Inner projections for two anyons with statistics parameter 2/5 in a trap, with inverse-quartic repulsion

Two anyons in a plane gain the phase exp(iπα), α = 2/5, on exchange, and their wavefunction vanishes at contact. They have H = ½(p₁² + p₂² + r₁² + r₂²) + V in oscillator units, with V = 30/r⁴ at distance r. E is the lowest level with relative angular momentum α and an unexcited centre of mass.

Bounds are rounded outwards (lower ones down, upper ones up). Gaps come from the printed numbers.

Write the state as f(r) times the free r^(2/5) exp(−r²/4). On f, H = 12/5 + K + V, and means ⟨…⟩ have the weight r^(9/5) exp(−r²/2). Here Krᵏ = k rᵏ − k(k + 4/5) rᵏ⁻², so Kr = −(9/5)/r + r and Kr² = −28/5 + 2r². Its levels are 0, 2, 4, 6, … ⟨Krᵏ⟩ = 0 and ⟨r⟩ = μ = √2 Γ(19/10)/Γ(7/5) ≈ 1.532963 give ⟨r⁻¹⟩ = (5/9)μ, ⟨r²⟩ = 14/5, ⟨r³⟩ = (19/5)μ, ⟨r⁴⟩ = 336/25, ⟨r⁵⟩ = (551/25)μ, ⟨r⁶⟩ = 11424/125, ⟨r⁷⟩ = (21489/125)μ and ⟨r⁸⟩ = 502656/625.

Schwarz's inequality gives V ≥ |g⟩⟨g|/⟨g²/V⟩ for any g. Choosing g = (K − ε)f makes this weaker repulsion solvable: it lifts as many of K's levels above ε as the quadratic form G = ⟨fg⟩ + ⟨g²/V⟩ has negative directions. Try f = 1, with Kf = 0 and 1/V = r⁴/30:
⟨r⁴f²⟩ = ⟨r⁴⟩ = 336/25.
So G = (56/125)ε² − ε, negative from 0 to 2.232. K's next level is 2, so this proves only E − 12/5 ≥ 2.

At ε = 2.161, two levels must be lifted:
f = 1 − 0.31r − 0.038r²
g = 0.558/r − 1.9482 + 0.35991r + 0.006118r²
⟨fg⟩ ≈ −0.3827
⟨g²/V⟩ ≈ 0.2772;
f = 1 − 3.5r + 2.3r²
g = 6.3/r − 15.041 + 4.0635r − 0.3703r²
⟨fg⟩ ≈ ⟨6.3/r − 37.091 + 71.197r − 49.18685r² + 10.6421r³ − 0.85169r⁴⟩ ≈ −9.7602
⟨g²/V⟩ ≈ ⟨1.323r² − 6.31722r³ + 9.247726r⁴ − 4.230133r⁵ + 0.9217132r⁶ − 0.1003143r⁷ + 0.004570736r⁸⟩ ≈ 9.7500.
G ≈ [[−0.1055, 0.00851], [0.00851, −0.0102]] is negative definite, so E − 12/5 ≥ 2.161. Bazley's projection on 1, 2, 4, 8 and 16 of K's eigenfunctions gives 2.000, 2.057, 2.137, 2.1773 and 2.18044.

Building f from the first n of 1, r, r², …, with Rayleigh–Ritz in r, r², r³, …, encloses E − 12/5. Gaps are relative to V's shift of this level, about 2.18.
n | lower | upper | gap | time
2 | 1.99 | 2.65 | 30% | 9 ms
3 | 2.161 | 2.203 | 1.9% | 10 ms
4 | 2.167 | 2.187 | 0.92% | 10 ms
6 | 2.1792 | 2.1825 | 0.15% | 20 ms
8 | 2.18031 | 2.18075 | 0.020% | 30 ms
12 | 2.180551 | 2.180570 | 0.00087% | 60 ms
16 | 2.1805578 | 2.1805623 | 0.00021% | 0.11 s
24 | 2.180559996 | 2.180560045 | 2.2×10⁻⁶% | 0.26 s
So 4.580559996 ≤ E ≤ 4.580560045.